Bounds on the pair-binding energy of an octahedron in the attractive Hubbard model

The six sites have one orbital each, and the 12 bonds are 1–2–3–4–5, 1–4, 1–5, 1–6, 2–5, 2–6, 3–5, 3–6 and 4–6. The Hamiltonian is H = −t Σ hᵢⱼ + U Σ nᵢ↑nᵢ↓, where hᵢⱼ = Σσ (c†ᵢσ cⱼσ + h.c.) hops along a bond. Here t = 1 and U = −1, so energies are in units of t.

E(N) is the lowest energy of this finite lattice model with N electrons and any spin. We bound Δ = E(6) + E(4) − 2E(5).

Bounds are rounded outwards (lower ones down, upper ones up, after a tiny safety margin that can shift even round values). Differences and percentages come from the printed numbers.

The one-electron levels are −4, 0 (three times) and 2 (twice), so five free electrons leave an open shell, with three in the three orbitals at 0.

energy | N = 4 | N = 5 | N = 6 | second difference
free electrons | −8.000 | −8.000 | −8.000 | 0.000
least interaction energy | −2 | −2 | −3 | −1
best determinant found (upper bounds) | −9.020 | −9.185 | −9.852 | −0.502
numerical eigenvector (upper bounds) | −9.074 | −9.236 | −9.928 | −0.530

The numerical eigenvectors have spins 0, 1/2 and 0. To prove Δ < 0, a lower bound on E(5) must exceed the mean of its neighbours' upper bounds, −9.501. For each N we minimize ⟨H⟩ over moments for which ⟨A†B⟩ is a positive semidefinite matrix and ⟨A†(Σnᵢ − N)⟩ = 0, averaging over the 48 permutations of the sites that preserve H, and verify the dual solution in interval arithmetic. For N = 5 every multiplet has a member with total Sᶻ = ½, so that is fixed too. Rung 0 draws A and B from 1, cᵢσ, nᵢ, nᵢ↑nᵢ↓, cᵢ↑cᵢ↓ and the spins Sᵢ, and each later rung adds a family, all together with adjoints, spin-rotated images and i ↔ j.

rung | added | most moments | seconds | E(4) ≥ | E(5) ≥ | E(6) ≥ | Δ ≥ | Δ ≤
0 | – | 23 | 0.1 | −10.001 | −10.001 | −11.001 | −2.530 | 1.000
1 | nᵢ↓cᵢ↑ on the 6 sites | 31 | 0.2 | −9.355 | −9.699 | −10.248 | −1.131 | 0.396
2 | c†ⱼ↓cᵢ↑cᵢ↓ on the 12 bonds | 63 | 0.3 | −9.345 | −9.617 | −10.242 | −1.115 | 0.232
3 | nᵢcⱼ↑ on the 12 bonds | 99 | 0.4 | −9.136 | −9.421 | −10.024 | −0.688 | −0.160
4 | c†c and cc on all 15 pairs (the D, Q and G conditions) | 122 | 0.7 | −9.077 | −9.253 | −9.942 | −0.547 | −0.496
5 | c†ₖ↓cᵢ↑cᵢ↓ on the 3 pairs i, k two bonds apart | 127 | 1.5 | −9.077 | −9.249 | −9.933 | −0.538 | −0.504
6 | nᵢcₖ↑ on the 3 pairs i, k two bonds apart | 128 | 0.9 | −9.076 | −9.248 | −9.933 | −0.537 | −0.506
7 | Sᶻᵢcⱼ↑ + S⁻ᵢcⱼ↓ on the 12 bonds | 177 | 1.1 | −9.075 | −9.246 | −9.932 | −0.535 | −0.510

Rung 3 is the first to prove Δ < 0, so no chemical potential makes N = 5 the ground state. Moving one electron between two separate copies that hold 5 each lowers their total energy by 0.510 to 0.535. Rung 6 shows that the determinants' −0.502 is too high. The last brackets on the three energies are 0.001, 0.010 and 0.004 wide, which makes that on Δ 0.025 wide, or 4.7% of the trial states' |Δ|.

Rung 7 gives these bounds when it is told less about the sector. With only the mean number fixed, it admits an equal mixture of 4 and 6 electrons, so no list of operators could prove Δ < 0.

rung 7 with | E(4) ≥ | E(5) ≥ | E(6) ≥ | Δ ≥ | Δ ≤
no condition on Sᶻ | −9.075 | −9.508 | −9.932 | −0.535 | 0.014
only ⟨Σnᵢ⟩ = N | −9.075 | −9.508 | −9.932 | −0.535 | 0.014

These are some of the last rung's uncertified moments, with the symmetry-averaged trial states' in brackets.

moment | N = 4 | N = 5 | N = 6
⟨n₁⟩ | 0.667 (0.667) | 0.833 (0.833) | 1.000 (1.000)
Σ⟨nᵢ↑nᵢ↓⟩ | 1.144 (1.144) | 1.322 (1.304) | 2.025 (2.018)

Around other electron numbers, rung 7 gives:

N | E(N) ≥ | E(N) ≤ | Δ ≥ | trial Δ | Δ ≤
2 | −8.183 | −8.182 | – | – | –
3 | −8.365 | −8.364 | −0.530 | −0.528 | −0.526
4 | −9.075 | −9.074 | 0.537 | 0.548 | 0.550
5 | −9.246 | −9.236 | −0.535 | −0.530 | −0.510
6 | −9.932 | −9.928 | 0.528 | 0.543 | 0.551
7 | −10.082 | −10.077 | −0.535 | −0.530 | −0.520
8 | −10.757 | −10.756 | 2.045 | 2.051 | 2.053
9 | −9.385 | −9.384 | – | – | –